Heat-bath dynamics of an Ising chain with second-neighbour coupling

Each site of an infinite chain has a spin + or −. A configuration's weight has a factor 1/3 for each pair of equal neighbours, 1/2 for each equal pair at distance 2 and 4 for each + spin. At rate 1 each site is redrawn given all the others. Bound the generator's gap Δ in equilibrium.

All bounds are rounded outwards (lower ones down, upper ones up), and net rates are rounded down. The percentage width comes from the printed bounds, as does the percentage after “at least”, which is rounded down.

Minus the generator is H = Σhᵢ, with projectors hᵢ = 1 − (conditional average over site i). In each context, with a dot for that site, the odds of +:− are
1:9 in ++·++
4:9 in ++·+− −+·++
1:1 in ++·−+ +−·++
4:1 in ++·−− +−·+− −+·−+ −−·++
9:1 in +−·−+
36:1 in +−·−− −−·−+
16:9 in −+·+−
16:1 in −+·−− −−·+−
144:1 in −−·−−

Path coupling gives Δ ≥ κ if a one-site difference between two copies always heals faster, by κ, than it spreads. It spreads to a neighbour at the difference of that neighbour's two flip rates. The worst contexts, one for each net rate:
context | healing rate | spreading rates at offsets −2,−1,1,2 | net
++++·++−+ | 1 | 27/130, 2/5, 32/65, 3/10 | −2/5
+++−·−++− | 1 | 3/10, 32/65, 32/65, 12/85 | −0.426
−+++·+++− | 1 | 108/325, 2/5, 2/5, 108/325 | −151/325
+++−·+++− | 1 | 3/10, 2/5, 32/65, 108/325 | −341/650
+++−·−+++ | 1 | 3/10, 32/65, 32/65, 3/10 | −38/65
So it fails.

H² is H plus anticommutators, and only nearby ones can be negative. They obey {hᵢ,hⱼ} ≥ −c(hᵢ + hⱼ), with c the largest canonical correlation below 1 between the two sites, given the rest. The leading cases at each distance, one for each nonzero value:
context | joint weights | c²
++··++ | [[1,9], [9,9]] | 72²/(10·18·10·18) = 4/25
++··+− | [[4,9], [36,9]] | 288²/(13·45·40·18) = 64/325
++··−− | [[16,4], [36,1]] | 128²/(20·37·52·5) = 1024/12025
+−··+− | [[16,9], [16,1]] | 128²/(25·17·32·10) = 256/2125
+−··−+ | [[144,36], [36,1]] | 1152²/(180·37·180·37) = 1024/34225
−+··+− | [[16,36], [36,9]] | 1152²/(52·45·52·45) = 1024/4225
−+··−− | [[64,16], [36,1]] | 512²/(80·37·100·17) = 4096/78625
++·+·++ | [[4,36], [36,81]] | 972²/(40·117·40·117) = 729/16900
++·+·+− | [[16,36], [144,81]] | 3888²/(52·225·160·117) = 1458/21125
++·+·−+ | [[4,4], [36,9]] | 108²/(8·45·40·13) = 81/1300
++·−·++ | [[4,4], [4,1]] | 12²/(8·5·8·5) = 9/100
+−·+·+− | [[16,36], [16,9]] | 432²/(52·25·32·45) = 162/1625
−+·+·+− | [[64,144], [144,81]] | 15552²/(208·225·208·225) = 11664/105625
−+·+·−− | [[64,16], [144,9]] | 1728²/(80·153·208·25) = 1296/27625
So c ≤ 32/65 and 108/325 at distances 1 and 2: H² ≥ (1 − 2Σc)H has coefficient −0.649 and fails.

The transfer matrix on ++, +−, −+, −− is [[4,6,0,0], [0,0,12,2], [8,3,0,0], [0,0,24,1]]/6. From 18x⁴ − 15x³ − 16x² − 45x − 18 = 0 its top eigenvalue is 2.014, with left vector (1, 0.7474, 1.010, 0.1349) and right (1, 1.347, 0.9966, 2.158). Unrounded, these give P(+++) = 0.1002, P(++−) = 0.2024, P(+−+) = 0.2239, P(+−−) = 0.0808, P(−++) = 0.2024, P(−+−) = 0.1022, P(−−+) = 0.0808, P(−−−) = 0.0073.

Upper bounds. A test function Σₓe^(ikx)uₓ gives Δ ≤ f/S, its Dirichlet form over its variance, per site. Below, [w] is 1 where the string w occurs and 0 elsewhere. For u = spin at k = 2π/3, f sums probability × rate × |change|² over one direction of each move that contributes: ++(−→+)++ 0.09881 × 1/10 × 4; ++(−→+)+− 0.04992 × 4/13 × 4; ++(−→+)−+ 0.04924 × 1/2 × 4; ++(−→+)−− 0.004443 × 4/5 × 4; −+(−→+)++ 0.04992 × 4/13 × 4; −+(−→+)+− 0.02521 × 16/25 × 4; −+(−→+)−+ 0.02487 × 4/5 × 4; −+(−→+)−− 0.002244 × 16/17 × 4; +−(−→+)++ 0.04924 × 1/2 × 4; +−(−→+)+− 0.02487 × 4/5 × 4; +−(−→+)−+ 0.006134 × 9/10 × 4; +−(−→+)−− 0.0005535 × 36/37 × 4; −−(−→+)++ 0.004443 × 4/5 × 4; −−(−→+)+− 0.002244 × 16/17 × 4; −−(−→+)−+ 0.0005535 × 36/37 × 4; −−(−→+)−− 0.00004994 × 144/145 × 4. S is the Fourier sum of the covariances at all distances, and both come from unrounded values. The best few distinct bounds from each length of string, with k the best multiple of π/2 or π/3 for each u:
u | mean | covariance at distance 0, 1, … | k | S | f | Δ ≤
spin | 0.214 | 0.954, −0.265, −0.179 | 2π/3 | 1.762 | 0.6550 | 0.372
[++] | 0.303 | 0.211, 0.00862, −0.0584 | 2π/3 | 0.2945 | 0.1571 | 0.534
[+−] | 0.305 | 0.212, −0.0928, −0.0177 | 2π/3 | 0.4092 | 0.2139 | 0.523
[++−] | 0.202 | 0.161, −0.0410, −0.0410 | 2π/3 | 0.3033 | 0.2006 | 0.662
[+−+] | 0.224 | 0.174, −0.0501, 0.00509 | 2π/3 | 0.2899 | 0.1524 | 0.526
[−++−] | 0.135 | 0.117, −0.0183, −0.0183, 0.0259 | 2π/3 | 0.223 | 0.124 | 0.557
Optimizing u on 3, 4, 5, 7, 9 sites (4, 8, 16, 64, 256 parameters, 0.6 s) gives Δ ≤ 0.3561, 0.3555, 0.3546, 0.3545, 0.3545 at k = 5π/8, 31π/48, 31π/48, 31π/48, 31π/48.

Lower bounds. Let εₘ be the least nonzero level of m consecutive terms with the worst fixed boundary. Terms more than 2 apart commute, so their products are ≥ 0, and ‖h‖ ≤ 1. Squaring the block and adding its translates, as Knabe did, then gives Δ ≥ (mεₘ − 2²)/(m − 2), which no length below makes positive. A semidefinite program also finds a γ for which H² − γH splits into positive m-term pieces and positive distant products, so Δ ≥ γ.
m | largest matrix | εₘ ≥ | that boundary | unknowns in the program | γ | seconds
3 | 8 | 0.5112 | ++…++ | 96 | 0.313 | 0.09
4 | 16 | 0.4895 | +−…+− | 448 | 0.340 | 0.2
5 | 32 | 0.4235 | −+…+− | 1920 | 0.3486 | 3
6 | 64 | 0.4247 | −+…+− | – | not run | 0.07
7 | 128 | 0.4090 | ++…++ | – | not run | 0.2
8 | 256 | 0.3932 | ++…+− | – | not run | 0.8

So 0.3486 ≤ Δ ≤ 0.3545, a width of 1.7% of the upper bound. The level ε₈ exceeds Δ by at least 10%.